Bounds on the magnetization curve of the spin-1/2 Heisenberg antiferromagnet on the frustrated bilayer square lattice, J = (1/2, 1, 1/2)

Spins 1/2 sit on the infinite frustrated bilayer square lattice. Its 2D cell has two sites (A1, A2), and A1(1,0) is A1 shifted by (1,0) cells. Each cell's nine bonds form three symmetry classes:
class 1, J₁ = 1/2: A1–A1(1,0), A1–A1(0,1), A2–A2(1,0), A2–A2(0,1) (in a layer, making separate nets)
class 2, J₂ = 1: A1–A2 (rungs, making dimers)
class 3, J₃ = 1/2: A1–A2(1,0), A1–A2(−1,0), A1–A2(0,1), A1–A2(0,−1) (diagonals between the layers, making separate nets)
H = Σ J Sᵢ·Sⱼ − h Σ Sᶻᵢ counts each bond once, with ħ = 1. Bound the ground-state energy per site e at every h ≥ 0, and the field h* at which all spins become polarized.

Decimal bounds and ranges are rounded outwards (lower ends down, upper ends up). Gaps come from the rounded bounds.

Let c₁, c₂, c₃ be the mean of ⟨S·S⟩ over each class, and m that of ⟨Sᶻ⟩. Then e = c₁ + (1/2)c₂ + c₃ − hm. A piece with total spin T has Tᶻ ≤ T, so any rising line under its levels, plotted against T, is an operator inequality in Tᶻ. Averaged over the piece's symmetry copies, it holds for these means in any state. S₁, S₂, … are a piece's spins as listed, and a sum of spins shares its letter with its quantum number.

The bond A1–A1(1,0) has levels −3/4, 1/4 at T = 0, 1, so c₁ ≥ max[−3/4, 2m − 3/4].
The bond A1–A2 likewise gives c₂ ≥ max[−3/4, 2m − 3/4].
The bond A1–A2(1,0) likewise gives c₃ ≥ max[−3/4, 2m − 3/4].
(a) On the triangle {A1, A2, A2(1,0)}, T = S₁+S₂+S₃ gives S₁·S₂ + S₁·S₃ + S₂·S₃ = (1/2)T(T+1) − 9/8. Its lowest level for each T is −3/4, 3/4 at T = 1/2, 3/2, and Tᶻ averages to 3m. So
  c₁ + c₂ + c₃ ≥ max[−3/4, (9/2)m − 3/2].
(b) On the eight-arm star {A1, A1(1,0), A1(−1,0), A1(0,1), A1(0,−1), A2(1,0), A2(−1,0), A2(0,1), A2(0,−1)}, K = S₂+…+S₉ and T = S₁+K give S₁·K = (1/2)T(T+1) − (1/2)K(K+1) − 3/8. Its lowest level for each T is −1, −3/2, −2, −5/2, 2 at T = 1/2, 3/2, 5/2, 7/2, 9/2, and Tᶻ averages to 9m. So
  4c₁ + 4c₃ ≥ max[−5/2, (81/2)m − 73/4].
(c) On the 5-site piece {A1, A2, A1(−1,0), A1(1,0), A2(1,0)}, K = S₄+S₅, L = S₃+K, M = S₂+L and T = S₁+M give S₁·M + 2S₂·L + 2S₄·S₅ = (1/2)T(T+1) + (1/2)M(M+1) − L(L+1) + K(K+1) − 21/8. Its lowest level for each T is −3, −3/2, 3 at T = 1/2, 3/2, 5/2, and Tᶻ averages to 5m. So
  4c₁ + 3c₂ + 5c₃ ≥ max[−3, (15/2)m − 15/4, (45/2)m − 33/4].

Minimizing e under these, with c₁ ≤ 1/4, c₂ ≤ 1/4, c₃ ≤ 1/4 and |m| ≤ 1/2, gives a broken line:
h | optimal c₁, c₂, c₃ | optimal m | e ≥
0 to 19/12 | −41/76, −1/8, −13/152 | 2/19 | −11/16 − (2/19)h
19/12 to 9/4 | −5/16, 15/64, −5/16 | 7/32 | −65/128 − (7/32)h
9/4 to 17/4 | −1/4, 1/8, −1/4 | 1/4 | −7/16 − (1/4)h
above 17/4 | 1/4, 1/4, 1/4 | 1/2 | 5/8 − (1/2)h
As e is concave in h, and its slope is at least −1/2, only the corners need proof, each by a positive combination of the inequalities:
  h = 0: e = (1/2)(c₁ + c₂ + c₃) + (1/2)(c₁ + c₃) ≥ −3/8 − 5/16 = −11/16
  h = 19/12: e = (1/6)(c₁ − 2m) + (1/6)(c₁ + c₃) + (1/12)(8c₁ + 6c₂ + 10c₃ − 15m) ≥ −1/8 − 5/48 − 5/8 = −41/48
  h = 9/4: e = (1/3)(c₁ − 2m) + (1/6)(c₃ − 2m) + (1/12)(8c₁ + 6c₂ + 10c₃ − 15m) ≥ −1/4 − 1/8 − 5/8 = −1
  h = 17/4: e = (1/2)(c₁ − 2m) + (1/2)(c₃ − 2m) + (1/4)(2c₁ + 2c₂ + 2c₃ − 9m) ≥ −3/8 − 3/8 − 3/4 = −3/2

Trial states give upper bounds. In the cone state the spins have azimuth 0° at A1, 0° at A2, advancing by 180° and 180° per cell along the axes, and one polar angle θ. So e ≤ −(3/8) sin²θ + (5/8) cos²θ − (1/2)h cos θ, which is least at cos θ = (1/4)h, up to 1.
State 1 has each class-2 bond at its lowest level with T = Tᶻ = 0: c₁ = 0, c₂ = −3/4, c₃ = 0 and m = 0, so e ≤ −3/8.
State 2 has all spins up: c₁ = 1/4, c₂ = 1/4, c₃ = 1/4 and m = 1/2, so e ≤ 5/8 − (1/2)h.

The pieces are added one at a time below. Gaps are relative to 0.375, the size of the trial energy at h = 0. The last column is what the inequalities allow once e is at most the trial energy, before that is rounded.
h | e ≥ from bonds | with (a) | with (b) | with (c) | e ≤ | gap | m over its saturated value
0 | −1.875 | −0.875 | −0.688 | −0.688 | −0.375 (state 1) | 83% | ≤ 0.53
1 | −1.875 | −1.000 | −0.855 | −0.793 | −0.437 (cone) | 95% | ≤ 0.66
2 | −1.875 | −1.125 | −1.021 | −0.946 | −0.625 (cone) | 86% | ≤ 0.78
3 | −1.875 | −1.292 | −1.227 | −1.188 | −0.937 (cone) | 67% | 0.16 to 0.90
4 | −1.875 | −1.459 | −1.446 | −1.438 | −1.375 (state 2) | 17% | 0.43 to 1.00

Above h = 17/4 the lower bound equals the polarized state's energy, so h* ≤ 17/4. The cone is lower than that state up to h = 4. So 4.000 ≤ h* ≤ 4.250.